Anharmonic zero-point energy of bromodichloroborane

In dimensionless normal coordinates q ∈ ℝ⁶, without rotational and Coriolis terms, model bromodichloroborane (SMILES ClB(Cl)Br) by H = Σωᵢ(pᵢ² + qᵢ²)/2 + V₃ + V₄ + 0.02Σqᵢ⁶, with pᵢ = −i∂ᵢ. In cm⁻¹, ω₁ = 936 (B–Cl stretch), ω₂ = 857 (stretch), ω₃ = 429 (bend), ω₄ = 405 (stretch), ω₅ = 222 (bend) and ω₆ = 210 (bend), and

V₃ = 105q₁²q₂ − 47q₁²q₄ + 8.8q₁²q₅ + 22q₁q₄q₆ − 17q₂³ − 59q₂²q₄ − 9.9q₂q₃² + 19q₂q₄q₅ − 6.9q₂q₅² + 17q₃²q₄ − 7.7q₄³ + 4.9q₅q₆²,
V₄ = 2.2q₁⁴ + 6.9q₁²q₂² − 12q₁²q₂q₄ − 6.8q₁²q₃² + 1.3q₁²q₄² − 2q₁²q₅² − 0.89q₁²q₆² + 0.97q₂⁴ − 5q₂²q₃² + 4.1q₂²q₄² − 0.2q₂²q₅² − 1.8q₂²q₆² + 0.64q₃⁴ − 1.5q₃²q₄² + 0.26(q₃²q₅² + q₅²q₆²) + 0.23q₃²q₆² + 0.2q₄⁴ + 0.29q₄²q₅² − 0.29q₄²q₆² + 0.058q₅⁴ + 0.098q₆⁴.

These are the leading terms, rounded, of a fit to B3LYP/def2-TZVPP gradients, and the sextic wall is added by hand. Bound the lowest eigenvalue E. All claims are about this model, not about experiment.

Bounds, including any figure marked "at least", are rounded outwards (lower ones down, upper ones up), and the threshold for t is rounded up. Widths and percentages come from the printed numbers.

The wall is needed. Without it, the potential along q = t(0, 1, 1, 0, 0, 0) is 643t² − 26.9t³ − 3.39t⁴, negative beyond t = 10.4, so a wave packet moved out there has arbitrarily low energy.

The harmonic ground state has energy 1529.5, plus ¾(2.2 + 0.97 + 0.64 + 0.2 + 0.058 + 0.098) + ¼(6.9 − 6.8 + 1.3 − 2 − 0.89 − 5 + 4.1 − 0.2 − 1.8 − 1.5 + 0.52 + 0.23 + 0.29 − 0.29) = 1.8395 from V₄ and 0.225 from the wall. So E ≤ 1531.5645. At second order, V₃'s mean slopes lower this by 18.6²/1714 + 56.05²/810 + 6.85²/444 = 4.186, and its three-quantum states by 1.953 (1.010 from q₁²q₂). The result, 1525.426, is no bound.

For polynomials Wᵢ(q), ‖(∂ᵢ + Wᵢ)ψ‖² ≥ 0 says that pᵢ² ≥ ∂ᵢWᵢ − Wᵢ². So E ≥ L if the potential plus Σωᵢ(∂ᵢWᵢ − Wᵢ²)/2 − L is a sum of squares. A semidefinite program finds W and Gram matrices of sizes 36, 26, 14 and 8, which are then made exact and checked. The slack is the distance from L to the best upper bound, 1525.51, relative to the 6.05 by which the harmonic state lies above that.

terms in Wᵢ | coefficients | L | slack | time
linear | 17 | 877.7 | 10700% | 900 ms
linear, and qᵢ², qᵢ³ | 26 | 1359.6 | 2740% | 500 ms
any quadratic (without qᵢ³) | 62 | 1232.4 | 4840% | 800 ms
cubic in qᵢ and one other mode | 102 | 1508.4 | 283% | 700 ms
any cubic | 174 | 1524.4 | 18% | 1.3 s

Ritz's method gives E ≤ 1527.43 with up to 2 quanta (28 states) and 1525.51 with up to 4 quanta (210 states). Up to 10 quanta change none of these digits.

The last certificate's largest terms are

W₁ ≈ 1.0008q₁ + 0.087q₁q₂ − 0.0467q₁q₄ + 0.0094q₄q₆
W₂ ≈ 0.9991q₂ − 0.0562q₂q₄ + 0.0266q₁² + 0.0242
W₃ ≈ 0.9962q₃ + 0.0254q₃q₄ − 0.0095q₂q₃ − 0.0075q₂²q₃
W₄ ≈ 0.998q₄ − 0.1198 − 0.0256q₂² − 0.0188q₄²
W₅ ≈ 0.9991q₅ + 0.0239 + 0.0187q₂q₄ − 0.0114q₂q₅
W₆ ≈ 0.9993q₆ + 0.0441q₁q₄ − 0.033q₁q₂ + 0.0162q₅q₆

To first order, 105q₁²q₂ calls for 2·105/2729 = 0.077 as the coefficient of q₁q₂ in W₁; the optimum has 0.087. The dual program is a relaxation: it minimizes the energy over moments of q that obey just these inequalities. The next table gives the fall in L when one Wᵢ alone is kept linear, and uncertified moments for linear W / cubic W / the best Ritz state.

mode | loss | ⟨q⟩ | ⟨q²⟩ | ⟨q⁴⟩
1 (936) | 120 | 0 | 1.056 / 0.506 / 0.505 | 96.17 / 0.64 / 0.77
2 (857) | 76 | −0.016 / −0.021 / −0.020 | 0.857 / 0.506 / 0.505 | 44.70 / 0.68 / 0.76
3 (429) | 0.65 | 0 | 1.113 / 0.503 / 0.503 | 112.84 / 0.78 / 0.76
4 (405) | 11 | 0.010 / 0.138 / 0.138 | 0.901 / 0.524 / 0.522 | 41.94 / 0.78 / 0.82
5 (222) | 0.063 | −0.024 / −0.031 / −0.031 | 0.657 / 0.502 / 0.502 | 37.16 / 0.76 / 0.75
6 (210) | 0.095 | 0 | 0.870 / 0.503 / 0.503 | 39.27 / 0.76 / 0.76

Of the first row's slack, the second row (one-mode terms) removes 74%, and the fourth (those and pairs of modes) 97%. For this model of bromodichloroborane, 1524.4 ≤ E ≤ 1525.51, a width of 0.073% of E. The harmonic value 1529.5 is too high by at least 3.9, and the second-order one is not excluded. With the wall raised from 0.02, the same methods give [1525.20, 1525.97] (width 0.77) at 0.06 and [1526.4, 1527.6] (width 1.2) at 0.2.

Gaps and ratios use the printed bounds unless stated. Intermediate decimals and uncertified values are each rounded from full precision. The final lower bound is the row 'any cubic', and needs its whole certificate, not just the terms printed.